A moment bootstrap for the Kondo lattice model on the frustrated diamond chain at n = 1

Spin-½ electrons move on an infinite one-dimensional lattice with sites A, B and C in each cell. Each site i also has a localized spin ½, labelled i′. Each cell's bonds, with the far end's cell offset in brackets, are of two types:
  α (sides): A–B, A–C, B–A(1), C–A(1)
  β (short diagonals): B–C
Coordination numbers are 4 for A, and 3 for B and C.

  H = −Σ_bonds t T_ij + Σ_sites J_K S_i·S_i′,

with T_ij = Σ_σ (c†_iσ c_jσ + h.c.), n_i = n_i↑ + n_i↓ and S_i the spin at i. Here t = 1 and J_K = 6. There is n = 1 electron per site, and e is the ground-state energy per site. Which families of operators raise the lower bound on e most?

Bounds on e are rounded outwards (lower ones down, upper ones up). Gaps and percentages come from the rounded bounds.

For any operators O_a, the matrix ⟨O_a† O_b⟩ is positive semidefinite. The expectation values (moments) of a ground state averaged over the symmetries of H obey this. So the least energy of all symmetric moments that do, and that have the given density, is a lower bound, which a sum of squares certifies. Sites are named by position, so B1 is site B of cell 1. The equations of motion
  [c↑(A1), H] = −[c↑(B0) + c↑(C0) + c↑(B1) + c↑(C1)] + 3(S(A1′)·σ c(A1))↑,
  [c↑(B0), H] = −[c↑(A0) + c↑(C0) + c↑(A1)] + 3(S(B0′)·σ c(B0))↑
suggest which O to try, with σ the Pauli matrices.

Positive density matrices on single bonds, kept throughout, give e ≥ −5.20176. At that optimum the amplitudes g = ⟨c†_i↑ c_j↑⟩ around the unprimed orbital of site A have Σg² = 4 × 0.2286² ≈ 0.209, within Pauli's limit ⟨n↑⟩(1 − ⟨n↑⟩) = 0.500 × 0.500 ≈ 0.250. Operators are taken from windows: those of radius 0 to 3, counted in bonds, around the sites A0 B0 C0 hold 3, 6, 9 and 12 sites. Taking as O every c_i and c†_i in the largest window gives −5.19748. That optimum has Σg² = 4 × 0.210² ≈ 0.176. The orbital is empty, spin up, spin down or doubly occupied with probabilities 0.0639, 0.4361, 0.4361 and 0.0639, for which Cauchy–Schwarz allows 0.4361(√0.0639 + √0.0639)² ≈ 0.111, so no state has these moments. Adding b_iσ = (2n_i,−σ − 1)c_iσ and S_i′ c_i gives −4.72845. With windows of radius 0, 1, 2 and 3 this bound is −4.87610, −4.73022, −4.72848 and −4.72845.

Upper bounds come from trial states. Uncorrelated sites, filled at random so as to minimize just the on-site terms, have energy −4.5. A Fermi sea among frozen local spins in a doubled cell (hardly any net spin, densities that differ by up to 0.07 on equivalent sites) gives e ≤ −2.14009. Matrix-product states of bond dimension 16, 40 and 100 give e ≤ −4.68488, −4.68598 and −4.68599. A gap is the distance from a lower bound to −4.68599, relative to the energy −4.5 + 4.68599 = 0.18599 gained over the uncorrelated sites.

Each round now tries every remaining family and keeps the best. One-site operators fill the window of radius 1, and the others that of radius 0, which has 3 bonds. Here a pair i, j is a bond; a triple i, j, k is any three connected sites; ñ_i = n_i − 1. Adjoints and all spin components are included, and an index may be primed. A ground state also has ⟨[H, O]⟩ = 0, which is tried for number-conserving O of low degree whose equation needs no new moments. Each entry is the rise of the rounded lower bound, in percent of the distance 0.04246 from −4.72845 to the upper bound, and 0 stands for anything under 0.05.
family | new moments at first | round 1 | round 2 | round 3 | round 4 | round 5 | round 6
{n_i, n_i², S_i S_i′, S_i, c†_i c_j} | 85 | 6.4 | 0.1 | 0.1 | 0.1 | 0.6 | 0.8
{c_i c_i, c_i c_j} | 14 | 0 | 0 | 0 | 0.2 | 0.1 | 0.2
ñ_i c_j | 80 | 15.7 | 3.7 | 3.2 | 1.1 | 3.7 | kept
S_i c_j | 218 | 44.0 | 10.2 | kept | kept | kept | kept
c†_i c_j c_j | 83 | 2.2 | 3.5 | 3.6 | kept | kept | kept
S_i S_j | 26 | 0 | 0 | 0 | 0 | 0 | 0
ñ_i ñ_j | 2 | 0 | 0 | 0 | 0 | 0 | 0
{c†_i b_j, b†_i b_j} | 26 | 0 | 0.1 | 0 | 0 | 0 | 0
S_i b_j | 230 | 44.7 | kept | kept | kept | kept | kept
ñ_i b_j | 80 | 21.2 | 4.0 | 2.7 | 1.8 | 1.9 | 2.4
c†_i c_j c_k | 114 | 0 | 0.1 | 0.4 | 0.9 | 0.8 | 1.3
c_i c_j c_k | 3 | 0 | 0 | 0 | 0 | 0 | 0
⟨[H, O]⟩ = 0 | 0 | 0.1 | 0 | 2.9 | 2.9 | kept | kept
Once S_i c_j is in, the gain from ⟨[H, O]⟩ = 0 grows from 0% to 2.9%. Once ⟨[H, O]⟩ = 0 is in, the gain from ñ_i c_j grows from 1.1% to 3.7%. Most of what S_i c_j offered in round 1 is also supplied by S_i b_j. Most of what ñ_i b_j offered in round 1 is also supplied by S_i b_j.

In the ladder each row adds to those above it. The last columns are some uncertified means at one optimum. Sums and limits use their unrounded values.
added | moments | largest matrix | seconds for this solve alone | lower bound | gap | S_i·S_i′ on A | S_i·S_i′ on B and C | T_ij on α | T_ij on β | Σg² | its Cauchy–Schwarz limit
bonds only | 88 | 10 | <0.1 | −5.20176 | 277% | −0.613 | −0.613 | 0.914 | 0.914 | 0.209 | 0.125
c_i | 100 | 12 | <0.1 | −5.19748 | 275% | −0.633 | −0.633 | 0.840 | 0.840 | 0.176 | 0.111
{b_i, S_i′ c_i} | 181 | 36 | 0.1 | −4.72845 | 23% | −0.707 | −0.717 | 0.273 | 0.251 | 0.019 | 0.036
S_i b_j | 411 | 48 | 0.4 | −4.70947 | 13% | −0.707 | −0.718 | 0.259 | 0.230 | 0.017 | 0.044
S_i c_j | 638 | 60 | 0.8 | −4.70512 | 10% | −0.708 | −0.719 | 0.253 | 0.222 | 0.016 | 0.043
c†_i c_j c_j | 728 | 66 | 0.9 | −4.70359 | 9.5% | −0.709 | −0.719 | 0.251 | 0.222 | 0.016 | 0.042
⟨[H, O]⟩ = 0 | 728 | 66 | 1 | −4.70235 | 8.8% | −0.715 | −0.722 | 0.232 | 0.222 | 0.013 | 0.036
ñ_i c_j | 814 | 72 | 1 | −4.70078 | 8.0% | −0.717 | −0.723 | 0.225 | 0.222 | 0.013 | 0.035
ñ_i b_j | 890 | 78 | 1 | −4.69975 | 7.4% | −0.717 | −0.723 | 0.225 | 0.223 | 0.013 | 0.035
all the others at once | 1218 | 84 | 2 | −4.69902 | 7.0% | −0.717 | −0.723 | 0.225 | 0.224 | 0.013 | 0.035

From the bound −4.69975 after round 6, leaving out {b_i, S_i′ c_i} costs 0.14575; c_i costs 0.12336; S_i c_j costs 0.00562; S_i b_j costs 0.00278; ⟨[H, O]⟩ = 0 costs 0.00210; ñ_i c_j costs 0.00178; c†_i c_j c_j costs 0.00164; ñ_i b_j costs 0.00103.

The gap 0.01303 of the best bound splits among the terms of H by the difference of their uncertified means:
term | coefficient per site | mean in the bound | in the best trial state | part of the gap
S_i·S_i′ on A | 2 | −0.71676 | −0.71283 | 0.0079
S_i·S_i′ on B and C | 4 | −0.72266 | −0.72190 | 0.0030
T_ij on α bonds | −4/3 | 0.22518 | 0.22327 | 0.0025
T_ij on β bonds | −1/3 | 0.22391 | 0.22509 | −0.0004

Result: −4.69902 ≤ e ≤ −4.68599, a gap of 7.0%.